The saturation field of the spin-(1, ½) Heisenberg two-leg ladder with four-spin exchange

Each cell n ∈ ℤ has spins aₙ and bₙ of lengths 1 and ½ (ħ = 1), and

H = H₀ − h Sᶻ_total, with H₀ = Σₙ [aₙ·aₙ₊₁ + bₙ·bₙ₊₁ + 1.5 aₙ·bₙ − (aₙ·aₙ₊₁)(bₙ·bₙ₊₁)].

Bracket h_sat, the least h at which the polarized state is a ground state.

Bounds and percentage ranges are rounded outwards (lower ends down, upper ends up), but values after ≈ are rounded to the nearest. Excesses come from the printed numbers.

The polarized state has ⟨H₀⟩ = 1 + 1/4 + 1.5 × 1/2 − 1/4 = 1.75 per cell. A magnon (one spin lowered by a step) of momentum k costs an eigenvalue of h + T, where the Hermitian matrix T has

T_aa = −2.25 + 1.5 cos k, T_bb = −1.5, T_ab = 0.75√2.

With u = cos k, det(h + T) = h² + 1.5uh − 3.75h − 2.25u + 2.25. This is h(h − 2.25) at k = 0 and h² − 5.25h + 4.5 at k = π. Over all k, the largest root in h occurs at k = π. Below it a magnon lowers the energy, so h_sat ≥ h₁ = (21 + 3√17)/8 ≈ 4.17116.

N magnons that change H₀ by E prove h_sat ≥ −E/N. A site named twice is lowered twice. On Bloch sums of the magnon pairs a₁b₁, a₁a₂, a₁b₂ and b₁a₂ with momentum 0, H₀ changes by [[−4.25, 0, 1.75, 1.75], [0, −3.75, 0.75√2, 0.75√2], [1.75, 0.75√2, −4.25, −0.5], [1.75, 0.75√2, −0.5, −4.25]], with lowest level at most −7.3504, so h_sat ≥ 3.6752, not yet above h₁. Each row below limits the span from the first magnon to the last, in sites ordered a₁, b₁, a₂, …, which cramps the larger N.

N | greatest span | states | momentum | mean span | h_sat ≥ | above h₁?
2 | 48 | 97 | 0 | 5.5 | 4.1878 | yes
3 | 24 | 600 | π | 9.2 | 4.1870 | yes
4 | 12 | 644 | 0 | 7.6 | 4.1251 | no
5 | 8 | 404 | π | 6.5 | 3.8060 | no
6 | 6 | 144 | 0 | 5.5 | 3.1478 | no

The two magnons favour a₁b₁ (11%), a₁b₂ (10%) and b₁a₂ (10%), with the rest spread over other configurations. A matrix-product state of bond dimension 16 has ⟨H₀⟩ ≤ 0.42352 and ⟨Sᶻ⟩ ≥ 1.18405 per cell, which gives h_sat ≥ (1.75 − 0.42352)/(1.5 − 1.18405) ≥ 4.1983.

From above, H is the sum of the translates of

K = a₁·a₂ + b₁·b₂ + (3/4) (a₁·b₁ + a₂·b₂) − (a₁·a₂)(b₁·b₂) − h[(1/2) (aᶻ₁ + aᶻ₂ + bᶻ₁ + bᶻ₂)],

whose polarized state lies below all its states with 1, 2, 3 and 4 magnons beyond h ≈ 4.171, 4.647, 4.225 and 2.323 respectively (no larger number needs more than the highest of these), so h_sat ≤ 4.647. Longer runs of sites, and added terms that cancel between translates, give these upper bounds:

best cluster tried of each length | equal shares | best terms added | excess over 4.1983 | time
a₁…b₂ | 4.647 | 4.647 | 11% | 0.07 s
a₁…a₃ | 4.980 | 4.302 | 2.5% | 0.1 s
a₁…b₃ | 4.686 | 4.275 | 1.8% | 0.2 s
a₁…a₄ | 4.837 | 4.226 | 0.66% | 1 s

So 4.1983 ≤ h_sat ≤ 4.226, which exceeds h₁ by 0.65 to 1.32%. The lower bound comes from the matrix-product state, and the upper from the row a₁…a₄, by separate certificates that are not printed.

With coupling g on (aₙ·aₙ₊₁)(bₙ·bₙ₊₁), and 2, 3 and 4 magnons kept within spans of only 32, 16 and 10 sites, which can understate or hide their binding:

g | h₁ | reached at | from 2 to 4 magnons | best upper bound on a₁…b₃
−0.25 | (15 + 3√3)/4 ≈ 5.0490 | k = π | not needed | 5.0491
−0.5 | 4.75 | k = π | not needed | 4.7501
−1.5 | (15 + √193)/8 ≈ 3.6116 | k = π | 4.0305 (N = 3) | 4.2668
−2 | (9 + √241)/8 ≈ 3.0655 | k = π | 4.0509 (N = 3) | 4.3619
−3 | 2.25 | k = 0 | 4.2783 (N = 3) | 4.6064